Bose–Bose mixture on the chain of linked triangles at filling 1/4 + 1/4

Each site of the infinite chain of linked triangles (each triangle has a base AA and a tip B, and a link joins each base to the next) holds any number of bosons a and b, with n = n_a + n_b. An A site (2/3 of all) has 1 tip bond, 1 base bond and 1 link bond, and a B site has 2 tip bonds.
H = −Σ_tip K_ij − Σ_base K_ij − ½ Σ_link K_ij + Σ u_i, with K_ij = a_i†a_j + ½b_i†b_j + h.c. and u = (5/2)n_a(n_a − 1) + (5/2)n_b(n_b − 1) + (5/2)n_a n_b.
Bound e, the lowest energy per site at mean density ⟨n_a⟩ = 1/4 and ⟨n_b⟩ = 1/4.

Bounds and percentage ranges are rounded outwards (lower ends down, upper ends up). Gaps and other percentages come from the printed numbers.

Anderson's bound writes H as a sum of overlapping cluster Hamiltonians h, each at least its lowest level. A chemical potential handles the density: replacing u by v = u + 1.32n_a + 0.2n_b shifts e by 0.38. Each h conserves N = Σ n, so small N can be diagonalized (levels at or near the minimum are rounded down, to certified floors). For the tail of large N, h is bounded by a sum of one-site floors, since K_ij ≤ κ_i + κ_j with κ = n_a + ½n_b, and minimizing over the composition gives u ≥ (15/8)n² − (5/2)n. Of the coefficients of n_a and n_b, the lower is used for n.
A tip bond, from A to B, has h = −K₁₂ + 0.4v₁ + ½v₂. On |0, ab⟩, |b, a⟩, |a, b⟩, |ab, 0⟩ it is [2.01, −1/2, −1, 0; −1/2, 0.74, 0, −1; −1, 0, 0.628, −1/2; 0, −1, −1/2, 1.608]. For N = 0…3 the lowest levels, with their (N_a, N_b), are 0, −0.4101 (0, 1), −0.362 (1, 1), 0.462 (1, 2). For whole n the floor is 0.75n² − 1.472n ≥ 2n − 3.944 on A and 0.9375n² − 1.65n ≥ 2n − 3.55 on B, so h ≥ 2N − 7.494, which is at least 0.506 from N = 4 on.
A base bond has h = −K₁₂ + 0.4(v₁ + v₂). On |a, b⟩, |ab, 0⟩ (symmetrized) it is [0.608, −3/2; −3/2, 1.608]. For N = 0…3 the lowest levels, with their (N_a, N_b), are 0, −0.472 (1, 0), −0.4732 (1, 1), 0.239 (1, 2). For whole n the floor is 0.75n² − 1.472n ≥ n − 1.944 on each end, so h ≥ N − 3.888, which is at least 0.112 from N = 4 on.
A link bond has 1/2 times the h of a base bond.
So e ≥ −0.38 + 2/3 × (−0.4101) + 1/3 × (−0.4732) + 1/3 × (−0.2366) ≥ −0.890.

For the star of bonds around an A site, let h be 0.66u + 0.88n_a + 0.27n_b at the centre, plus 0.34u + 0.44n_a + 0.11n_b − 0.7K for its tip neighbour, plus 0.18u + 0.24n_a + 0.05n_b − 0.5K for its base neighbour, plus 0.06u + 0.06n_a − 0.01n_b − 0.25K for its link neighbour. For N = 0…8 the lowest levels, with their (N_a, N_b), are 0, −0.338 (1, 0), −0.447 (1, 1), −0.4481 (2, 1), −0.352 (2, 2), −0.123 (2, 3), 0.247 (3, 3), 0.743 (3, 4), 1.372 (4, 4). For whole n the floor is 1.2375n² − 2.22n ≥ 0.69n − 1.6725 on the centre, 0.6375n² − 1.11n ≥ 0.69n − 1.1625 on one tip, 0.3375n² − 0.71n ≥ 0.69n − 1.45 on one tip and 0.1125n² − 0.34n ≥ 0.69n − 2.3375 on one tip, so h ≥ 0.69N − 6.6225, which is at least −0.4125 from N = 9 on.
For the star of bonds around a B site, let h be 0.32u + 0.5n_a + 0.16n_b at the centre, plus the mean of 0.2u + 0.4n_a + 0.14n_b − 0.6K over its 2 tip neighbours. For N = 0…5 the lowest levels, with their (N_a, N_b), are 0, −0.1019 (0, 1), −0.1009 (1, 1), 0.019 (1, 2), 0.297 (2, 2), 0.71 (2, 3). For whole n the floor is 0.6n² − 0.94n ≥ 0.6n − 0.94 on the centre and 0.1875n² − 0.35n ≥ 0.6n − 1.1625 on each of 2 tips, so h ≥ 0.6N − 3.265, which is at least 0.335 from N = 6 on.
The stars add up to H with u replaced by u + 1.38n_a + 0.38n_b, so e ≥ −0.44 + 2/3 × (−0.4481) + 1/3 × (−0.1019) ≥ −0.773.

Trial states bound e from above. The best Gutzwiller product of one-site states that was found has probabilities P(0), P(1), … ≈ 0.522, 0.436, 0.041, 0.001, <0.001, … with |⟨a⟩| = 0.49 and |⟨b⟩| = 0.46 on A, and 0.570, 0.402, 0.028, <0.001, … with |⟨a⟩| = 0.44 and |⟨b⟩| = 0.45 on B. From its unrounded amplitudes, on-site energy 0.127 and hopping −0.768 give e ≤ −0.641. Products of clusters of 2 sites, holding 1/2 of the tip bonds and 1/2 of the link bonds, give −0.652. Matrix-product states of bond dimension 2, 4, 8 and 12 give −0.701, −0.714, −0.716 and −0.717.

In the table, a cluster's bonds first have equal weights within a class, each with its share of its ends. Then each u, n_a, n_b and bond gets its own weight. The chemical potential is optimized for every entry. Sectors up to the listed N (lower for a row's smaller clusters) are certified one by one, on symmetric states, which hold the lowest level by Perron–Frobenius. A star's rim is the bonds among its tips. 'With all neighbours' adds every adjacent site, and all bonds among them. Gaps from the reweighted bounds to −0.717 are relative to T = 0.800, the size of the hopping energy in the matrix-product state.
clusters | sites | N ≤ | states in the largest sector | e ≥ (equal) | e ≥ (reweighted) | gap | seconds
bonds | 2, 2, 2 | 18 | 100 | −0.890 | −0.876 | 20% | 3
pairs of adjacent bonds of one class + base bonds + link bonds | 3, 2, 2 | 7 | 78 | −0.828 | −0.810 | 12% | 0.5
triangles + link bonds | 3, 2 | 7 | 78 | −0.793 | −0.783 | 8.3% | 0.4
stars | 4, 3 | 8 | 1225 | −0.776 | −0.772 | 6.9% | 3
stars with their rims | 4, 3 | 10 | 3136 | −0.775 | −0.769 | 6.5% | 8
triangles with all neighbours | 5 | 12 | 22100 | −0.756 | −0.747 | 3.8% | 30

Once averaged over the lattice's symmetries, a state has the same ⟨n⟩, ⟨u⟩ and ⟨K⟩ throughout each class, and reweighting exploits that. The optimum of the equally weighted triangles with all neighbours has these uncertified averages:
part | averages | its best share of the class's u or K
α: 2 A sites of degree 3 | ⟨n⟩ = 0.54, ⟨u⟩ = 0.093 | 0.91
β: 1 B site of degree 2 | ⟨n⟩ = 0.48, ⟨u⟩ = 0.063 | 1.00
γ: 2 A sites of degree 1 | ⟨n⟩ = 0.22, ⟨u⟩ = 0.008 | 0.09
2 tip bonds α–β | ⟨K⟩ = 0.73 | 1.00
1 base bond α–α | ⟨K⟩ = 0.78 | 1.00
2 link bonds α–γ | ⟨K⟩ = 0.50 | 1.00
After reweighting, ⟨u⟩ = 0.089 on A sites, ⟨u⟩ = 0.058 on B sites, ⟨K⟩ = 0.70 on tip bonds, ⟨K⟩ = 0.75 on base bonds and ⟨K⟩ = 0.65 on link bonds. Leaving the weights of n or of u unoptimized gives −0.754 or −0.747. With all weights free, also making equivalent sites agree on every P(n) up to n = 4 gives −0.746. At the reweighted optimum (−0.747) the 5-site cluster has N = 2 and 3 with weights 0.46 and 0.54. Thus −0.746 ≤ e ≤ −0.717, and the Gutzwiller bound is too high by 9.5% to 14% of T.

With the hopping scaled by s, using reweighted stars:
s | e ≥ | Gutzwiller e ≤
1/4 | −0.169 | −0.124
1/2 | −0.361 | −0.278
3/4 | −0.563 | −0.453
5/4 | −0.984 (limited by the tail) | −0.836
3/2 | −1.198 | −1.037
2 | −1.630 | −1.448
As e is concave in s, the true hopping energy at s = 1 is at least (−1.63 + 0.717)/1 = −0.913 and at most (−0.717 + 0.169)/0.75 < −0.730.